Gap of a valence-bond solid of spins 5/2, 2 and 7/2

An infinite chain repeats the sites A, B, C, of spins 5/2, 2, 7/2. H = Σhᵢ has 3P(9/2) on AB, 2P(7/2) + P(9/2) + P(11/2) on BC and 2P(3) + P(4) + 3P(5) + P(6) on CA, where P(J) projects two neighbours on total spin J. Bound the bulk gap Δ.

All bounds are rounded outwards (lower ones down, upper ones up). The percentage width comes from the printed bounds, as does the percentage after “at least”, which is rounded down.

The ground state Ω has n = 1, 3, 4 spin-½ singlets on AB, BC, CA, which caps J at 7/2, 5/2, 2, and is unique by the AKLT argument. With x = Sᵢ·Sᵢ₊₁:
AB: J = 1/2, 3/2, 5/2, 7/2, 9/2 has x = −7, −11/2, −3, 1/2, 5, so h = (x + 7)(2x + 11)(x + 3)(2x − 1)/6048
BC: J = 3/2, 5/2, 7/2, 9/2, 11/2 has x = −9, −13/2, −3, 3/2, 7, so h = (x + 9)(2x + 13)(26x² − 241x + 483)/30240
CA: J = 1, 2, 3, 4, 5, 6 has x = −45/4, −37/4, −25/4, −9/4, 11/4, 35/4, so h = −(4x + 45)(4x + 37)(576x³ − 4688x² − 2324x − 13335)/38707200

Upper bounds. The single mode ΣuᵢSᵢᶻΩ is orthogonal to Ω. Sᵢᶻ raises a bond's total spin J by at most 1, so the bond costs K|uᵢ − uᵢ₊₁|², with K the product of the top J's probability, the mean squared matrix element and the first penalty. Correlations are ⟨SᵢᶻSⱼᶻ⟩ = (Sᵢ+1)(Sⱼ+1)/3 times −n/(n+2) for each bond between.
bond | J: probability | squared element | K | −n/(n+2)
AB | 1/2: 4/25, 3/2: 7/25, 5/2: 8/25, 7/2: 6/25 | 7/2 → 9/2: 25/54 | 1/3 | −1/3
BC | 3/2: 16/25, 5/2: 9/25 | 5/2 → 7/2: 25/21 | 6/7 | −3/5
CA | 1: 5/8, 2: 3/8 | 2 → 3: 16/9 | 4/3 | −2/3
For uᵢ = (−1)ⁱ a cell has energy 212/21 and squared norm 512/13, so Δ ≤ 689/2688. Optimizing a plane wave that alters Ω's matrix-product tensors on 1, 2 sites (27, 136 parameters, 0.1 s) gives Δ ≤ 0.255, 0.194 at a phase per cell of π. On 1 site, waves with Sᶻ = 0, 1, 2 give 0.255, 0.255, 0.847.

On three sites the penalized spins of the two bonds overlap by 6j symbols. The lowest sectors of h₁ + h₂ with several states in which both bonds can be penalized:
sites | total spin | bond spins | overlaps | least nonzero level
ABC | 2 | 9/2 × 7/2,9/2 | [[√110/42,1/21]] | 147E³ − 882E² + 1561E − 825 = 0, E = 0.9958
ABC | 3 | 9/2 × 7/2,9/2,11/2 | [[2√22/21,10√11/231,√77/462]] | (E − 1)(588E³ − 3528E² + 5727E − 2750) = 0, E = 0.9334
ABC | 4 | 9/2 × 7/2,9/2,11/2 | [[2√390/63,10√429/693,√165/198]] | (E − 1)(1764E³ − 10584E² + 14749E − 5434) = 0, E = 0.6035
ABC | 5 | 9/2 × 7/2,9/2,11/2 | [[√910/42,5√11/33,√110/66]] | (E − 1)(42E³ − 252E² + 297E − 52) = 0, E = 0.2118
BCA | 1 | 7/2 × 3 | [[2√21/21]] | 21E² − 84E + 68 = 0, E = (42 − 4√21)/21
BCA | 2 | 7/2,9/2 × 3,4 | [[√210/21,√66/21], [√231/42,√15/42]] | 4116E⁴ − 24696E³ + 43323E² − 26642E + 3960 = 0, E = 0.2148
BCA | 3 | 7/2,9/2,11/2 × 3,4,5 | [[√7/14,11√165/210,√110/35], [5√14/28,89√330/4620,4√55/385], [√2/6,√(3/770),1/√13860]] | 0.7389
BCA | 4 | 7/2,9/2,11/2 × 3,4,5,6 | [[−11√1155/630,47√33/770,31√42/315,2√2145/495], [17√42/252,183√30/1540,29√1155/3465,√78/198], [√2730/90,3√78/110,√3003/990,√30/990]] | 0.9661
CAB | 2 | 3,4 × 9/2 | [[√231/42], [√15/42]] | 196E³ − 1176E² + 1997E − 1012 = 0, E = 0.9796
CAB | 3 | 3,4,5 × 9/2 | [[√154/21], [√30/21], [√5/42]] | 588E⁴ − 5292E³ + 15685E² − 17359E + 6138 = 0, E = 0.6993
CAB | 4 | 3,4,5,6 × 9/2 | [[√2002/63], [√1430/77], [√455/126], [√22/198]] | (E − 1)(5292E⁴ − 47628E³ + 132249E² − 119039E + 21450) = 0, E = 0.2378
CAB | 5 | 3,4,5,6 × 9/2 | [[√13/6], [√2145/66], [√5/6], [√33/66]] | 1
CAB | 6 | 4,5,6 × 9/2 | [[√2310/66], [√15/6], [√231/66]] | 1
Over all sectors, listed or not, the nonzero levels are at least 0.2118 on ABC; 0.2148 on BCA; 0.2377 on CAB. As H² ≥ Σ(hᵢ + hᵢ₊₁)² − Σhᵢ², and h² is at most its largest weight times h, H² ≥ γH holds with γ, set by AB, equal to 0.2377 + 0.2118 − 3, which is not positive.

Lower bounds. Let εₘ be the least nonzero level of m consecutive terms with open ends. Terms more than 1 apart commute, so their products are ≥ 0, and ‖h‖ ≤ 3. Squaring the block and adding its translates, as Knabe did, then gives Δ ≥ (mεₘ − 3)/(m − 1), which no length below makes positive. More flexibly, a semidefinite program makes Σᵢⱼhᵢhⱼ/(m − |i − j|) − γΣhᵢ/m + Y⊗1 − 1⊗Y ≥ 0 on the block, where Y acts on the excited states of m − 1 terms, within each total spin. Over all translates Y cancels and only distant products are missing, so H² ≥ γH and Δ ≥ γ.
m | largest matrix | εₘ ≥ | its total spin and sites | unknowns in Y | γ | seconds
2 | 5 | 0.2118 | 5, ABC | 8 | fails (≈ −1.5) | 0.1
3 | 27 | 0.1896 | 5/2, ABCA | 166 | fails (≈ −0.12) | 0.6
4 | 140 | 0.1867 | 9/2, ABCAB | 4401 | 0.138 | 30

What mattered at m = 4. Each version of that inequality is limited by a worst block state (uncertified), whose products at distance 0, 1, … add up to about the best γ, in units of its energy. With Y = 0 it has 11, 38, 40, 11% of its energy on successive terms, whereas Y forces equal shares, on average over where the block starts.
version | % of its energy in the leading parts of h | products by distance | γ
Y = 0 | CA(3): 31, BC(7/2): 31, AB(9/2): 22, CA(4): 8, the rest: 8 | 2.062, −2.695, 0.328, 0.007 | none
no products beyond distance 1 | AB(9/2): 28, CA(3): 28, BC(7/2): 27, CA(4): 9, the rest: 8 | 2.112, −2.594 | none
full | CA(3): 33, BC(7/2): 33, AB(9/2): 21, CA(4): 7, the rest: 6 | 2.080, −2.255, 0.295, 0.020 | 0.138

So 0.138 ≤ Δ ≤ 0.194, a width of 29% of the upper bound. The bound from the best explicit u above is too high by at least 32%.